Classical spins with off-diagonal terms on the diamond lattice, with J₁, J₂, Γ₂ and J₃

The infinite diamond lattice has sites (0,0,0), (1,1,1), repeated with periods (2,2,0), (2,0,2) and (0,2,2), with metric R² = x² + y² + z². Each site has a classical unit vector S in three dimensions, and each pair of class 1 has the energy J₁ S·S′, each pair of class 2 has the energy J₂ S·S′ − Γ₂ n_αn_β(S_αS′_β + S_βS′_α) and each pair of class 3 has the energy J₃ S·S′. For the separation (x, y, z) from S to S′, n is the shortest integer vector along it, and α, β are the axes on which n is not zero.

class | R² | example | pairs per site
1 | 3 | (0,0,0) to (1,1,1) | 2
2 | 8 | (0,0,0) to (2,2,0) | 6
3 | 11 | (0,0,0) to (−3,1,1) | 6

Bound the ground-state energy per site, E₀, for (J₁, J₂, Γ₂, J₃) = (1, −3, −3, −1), (−6, 1, 3, −1), (−5, 3, −1, −1) and (−1, −2, −1, −2).

Lower bounds given as decimals are rounded down. Gaps come from the printed bounds.

The Luttinger–Tisza method relaxes |S| = 1 on every site to ⟨|S|²⟩ = 1 on average. The energy is then a quadratic form in Fourier modes, so E₀ ≥ min λ(k), where λ is the lowest eigenvalue of Λ = ½ Σ M e^(ik·r), summed over the separations r from one sublattice to another, with M the matrix of a bond S·MS′. Here k·r = ux + vy + wz, and the sublattices are those of (0,0,0) and (1,1,1). The nonzero upper entries are
Λ(1x,1x) = Λ(1y,1y) = Λ(1z,1z) = Λ(2x,2x) = Λ(2y,2y) = Λ(2z,2z) = 2J₂(cos 2u cos 2v + cos 2u cos 2w + cos 2v cos 2w)
Λ(1x,1y) = Λ(2x,2y) = 2Γ₂ sin 2u sin 2v
Λ(1x,1z) = Λ(2x,2z) = 2Γ₂ sin 2u sin 2w
Λ(1x,2x) = Λ(1y,2y) = Λ(1z,2z) = 2J₁(cos u cos v cos w − i sin u sin v sin w) + 2J₃(cos 3u cos v cos w + i sin 3u sin v sin w + cos u cos 3v cos w + i sin u sin 3v sin w + cos u cos v cos 3w + i sin u sin v sin 3w)
Λ(1y,1z) = Λ(2y,2z) = 2Γ₂ sin 2v sin 2w

Symmetric points of the zone, with some exact eigenvalues, are:
k₁ = (0°, 0°, 0°): 6J₂ − 2J₁ − 6J₃ (×3), 2J₁ + 6J₂ + 6J₃ (×3)
k₂ = (90°, 0°, 0°): −2J₂ (×6)
k₃ = (90°, 45°, 0°): −2J₂ (×6)
k₄ = (45°, 45°, 45°): J₁ − 2Γ₂ − 3J₃ (×2), 3J₃ − J₁ − 2Γ₂ (×2), J₁ + 4Γ₂ − 3J₃, 4Γ₂ + 3J₃ − J₁

For (1, −3, −3, −1), the largest singular value of M is 1 in class 1, 6 in class 2 and 1 in class 3, so term by term E₀ ≥ −2·1 − 6·6 − 6·1 = −44.
In floating point, λ = −22, 6, 6, −16 at the symmetric points. The least found is −22, at k₁. A grid of N steps along each reciprocal period misses at most B(2π/N)²/8, where B sums bounds on Λ's second derivatives in those phases. With B = 117/2, the grids N = 8, 64, 8192 (refined only where needed, in interval arithmetic) each have the least λ = −22, and so prove E₀ ≥ −26.6, −22.071, −22.0001, in 0.3 s.
Parallel spins along (0,0,−1) have energies per site, coupling by coupling, of (2, −18, 0, −6) and E = −22. So −22.0001 ≤ E₀ ≤ −22. Relative to the size of the upper bound, the gaps were 100% (terms) and 0.00045% (Luttinger–Tisza, all from the grid and rounding).

For (−6, 1, 3, −1), the largest singular value of M is 6 in class 1, 4 in class 2 and 1 in class 3, so term by term E₀ ≥ −2·6 − 6·4 − 6·1 = −42.
Here λ = −12, −2, −2, −9 at the symmetric points. The least found is −12.5625, at k = (25.7°, 25.7°, 0°). With B = 369/8, the grids N = 8, 64, 8192 have the least λ = −12.5355, −12.5621, −12.5625, and so prove E₀ ≥ −16.1, −12.618, −12.5626, in 6 s. The eigenvector there is linearly polarized.
Parallel spins along (−1,0,0) have energies (−12, 6, 0, −6) and E = −12. So −12.5626 ≤ E₀ ≤ −12. The gaps were 250% (terms) and 4.7% (Luttinger–Tisza).

For (−5, 3, −1, −1), the largest singular value of M is 5 in class 1, 4 in class 2 and 1 in class 3, so term by term E₀ ≥ −2·5 − 6·4 − 6·1 = −40.
Here λ = 2, −6, −6, −6 at the symmetric points. The least found is −7.3830, at k = (74.5°, 20°, 20°). With B = 51, the grids N = 8, 64, 8192 have the least λ = −7.2361, −7.3806, −7.3830, and so prove E₀ ≥ −11.2, −7.443, −7.3831, in 20 s. The eigenvector there is linearly polarized.
Collinear spins with periods (2,0,2), (2,4,−2), (−2,2,4), pointing along [−1,−1,1] at (0,0,0), (1,1,1), (4,0,0), (1,5,1); [1,1,−1] at (2,2,0), (0,4,0), (5,1,1), (3,3,1), have energies (−5/2, −3, −2, 1/2) and E = −7. So −7.3831 ≤ E₀ ≤ −7. The gaps were 471% (terms) and 5.5% (Luttinger–Tisza).

For (−1, −2, −1, −2), the largest singular value of M is 1 in class 1, 3 in class 2 and 2 in class 3, so term by term E₀ ≥ −2·1 − 6·3 − 6·2 = −32.
Here λ = −26, 4, 4, −9 at the symmetric points. The least found is −26, at k₁. With B = 399/8, the grids N = 8, 64, 8192 each have the least λ = −26, and so prove E₀ ≥ −29.9, −26.061, −26.0001, in 0.2 s.
Parallel spins along (0,0,−1) have energies (−2, −12, 0, −12) and E = −26. So −26.0001 ≤ E₀ ≤ −26. The gaps were 23% (terms) and 0.00038% (Luttinger–Tisza, all from the grid and rounding).